Whole electrons as constraints: SnCl as its bond stretches, (5e, 5o)

The bond length is set to r = 2.39, 4.8, 6 and 7.6 Å. At each point H is the Coulomb Hamiltonian of 5 electrons in the 5 active orbitals of a ²B₂ CASSCF/def2-SVP (core potential on Sn) solution, with 17 inner orbitals (8 a₁, 1 a₂, 4 b₁, 4 b₂) kept full. This finite model is defined by its integrals in double precision, and its lower bounds say nothing about the continuum.

The active orbitals are rotated to diagonalize their Löwdin population on one side of the bond, A (Sn), assigned to A if that exceeds ½, and made natural within each side. At 7.6 Å, A has orbitals 1, 2, 3 and 4 of these (C2v labels):
1 (a₁): Sn 5sσ
2 (a₁): Sn 5pσ
3 (b₂): Sn 5pπ
4 (b₁): Sn 5pπ
5 (a₁): Cl 3pσ

E(r) is H's lowest doublet eigenvalue, in millihartree (mEh) from −672.766 hartree, and the stretching energy is E(7.6 Å) − E(2.39 Å). Do the density-matrix lower bounds share out fractions of an electron, and what does it buy to forbid that?

Energy bounds are rounded outwards (lower ones down, upper ones up). The gaps and percentages that follow come from the printed numbers, and are rounded up where marked ≤.

⟨H⟩ is linear in the one- and two-electron density matrices (the moments), so its minimum under conditions that every state obeys is a lower bound, here certified in interval arithmetic. The minimizing moments are called the optimum. With annihilators a, occupations n = a†a and their total N, ⟨B†B⟩ ≥ 0 for any linear combination B of monomials aa (D), a†a† (Q) or a†a (G). For aaa (T1) or a†aa (T2), the three-electron terms cancel in ⟨B†B + BB†⟩ ≥ 0. With S_z = S = 1/2, the sum rules are ⟨X(N↑ − 3)⟩ = ⟨X(N↓ − 2)⟩ = ⟨XS₊⟩ = 0 for X = 1 or a†a.

A count K, meaning a sum of occupations with integer coefficients, has integer eigenvalues, so ⟨(K − j)(K − j − 1)⟩ ≥ 0 for every whole j. This cut is linear in the moments. It says that if ⟨K⟩ has the fractional part f, then K's variance is at least f(1 − f), where G only asks for 0.

Full CI gives a numerically exact trial state Ψ, and a stretching energy of 106.835 mEh. Each lower bound below is followed by its gap to the trial energy, as a share of that. N_A counts the active electrons on A, and is listed by its mean and variance (rounded and uncertified).
r | E ≤ | N_A in Ψ | E ≥ by DQG | its N_A | E ≥ by DQG+T1+T2 | its N_A
2.39 Å | −0.357 | 3.556, 0.338 | −0.852 (0.46%) | 3.557, 0.337 | −0.358 (≤ 0.00094%) | 3.556, 0.338
4.8 Å | 104.795 | 3.988, 0.014 | 102.908 (1.8%) | 3.988, 0.014 | 104.794 (≤ 0.00094%) | 3.988, 0.014
6 Å | 106.335 | 4.000, 0.000 | 104.478 (1.7%) | 4.000, 0.000 | 106.334 (≤ 0.00094%) | 4.000, 0.000
7.6 Å | 106.478 | 4.000, 0.000 | 104.620 (1.7%) | 4.000, 0.000 | 106.477 (≤ 0.00094%) | 4.000, 0.000
At 7.6 Å neither optimum clearly breaks the cut for N_A, but other counts can still be too sharp.

At 7.6 Å, Ψ has the leading weights |21101⟩ 0.984, |01121⟩ 0.016 (digits are occupations), and the mean occupations 1.97, 1.00, 1.00, 0.03, 1.00. The DQG optimum has 1.96, 1.00, 1.00, 0.04, 1.00. A search over coefficients 0 and ±1 now adds, at first one at a time, cuts that are violated by over 0.001 (n with no arrow counts both spins). Each line describes the optimum under the cuts above it, only the first few are shown, and a sum marked ≈ was taken before rounding. From DQG, each line's cut is the best of up to six tried.

From DQG, where E ≥ 104.620:
K = n₁↓ + n₂↑ + n₃↑ + n₄↑ − n₁↑ − n₄↓ has the mean 1.680 and the variance 0.180, below 0.680×0.320 = 0.218 (in Ψ, 1.667 and 0.222). Imposing ⟨(K − 1)(K − 2)⟩ ≥ 0 gives E ≥ 105.210, with 32% of the gap closed.
K = n₁↓ + n₃ + n₄ − n₂ − n₅ has the mean 0.0205 and the variance 0.0182, below 0.0205×0.9795 = 0.0201 (in Ψ, 0.0164 and 0.0161). Imposing ⟨K(K − 1)⟩ ≥ 0 gains next to nothing.

At 4.8 Å, the orbitals are 1 [Sn 5sσ, a₁], 2 [Sn 5pπ, b₂], 3 [Sn 5pσ, a₁], 4 [Sn 5pπ, b₁] and 5 [Cl 3pσ, a₁], with the first 4 on A. Ψ has the leading weights |21101⟩ 0.969, |01121⟩ 0.016, |21002⟩ 0.013, |21200⟩ 0.0012, and the mean occupations 1.97, 1.00, 0.99, 0.03, 1.01. The DQG optimum has 1.96, 1.00, 0.99, 0.04, 1.01.

From DQG, where E ≥ 102.908:
K = n₁↓ + n₅↓ − n₁↑ has the mean 0.681 and the variance 0.197, below 0.681×0.319 = 0.217 (in Ψ, 0.670 and 0.221). Imposing ⟨K(K − 1)⟩ ≥ 0 gives E ≥ 103.446, with 29% of the gap closed.
K = n₁↓ + n₃ + n₅ − n₂ has the mean 1.9797 and the variance 0.0153, below 0.9797×0.0203 = 0.0199 (in Ψ, 1.9837 and 0.0164). Imposing ⟨(K − 1)(K − 2)⟩ ≥ 0 gains next to nothing.

The lower bounds after up to 24 such cuts each (at most 12 a round), with the share of each gap that the cut for N_A alone closes, and that all of them close (– if the search found none violated by over 0.001 at the start, or there was no gap):
r | DQG and cuts | N_A alone | all cuts | DQG+T1+T2 and cuts | N_A alone | all cuts
2.39 Å | −0.852 (0.46%) | – | – | −0.358 (≤ 0.00094%) | – | –
4.8 Å | 103.447 (1.3%) | – | 29% | 104.794 (≤ 0.00094%) | – | –
6 Å | 105.078 (1.2%) | – | 32% | 106.334 (≤ 0.00094%) | – | –
7.6 Å | 105.212 (1.2%) | – | 32% | 106.477 (≤ 0.00094%) | – | –

At 7.6 Å, DQG with cuts (7.6 s, the whole search included) is still looser than DQG+T1+T2 without (0.7 s). In this orbital space the stretching energy is at least 104.620 − (−0.357) = 104.977 mEh by DQG, and at least 106.477 − (−0.357) = 106.834 by DQG+T1+T2.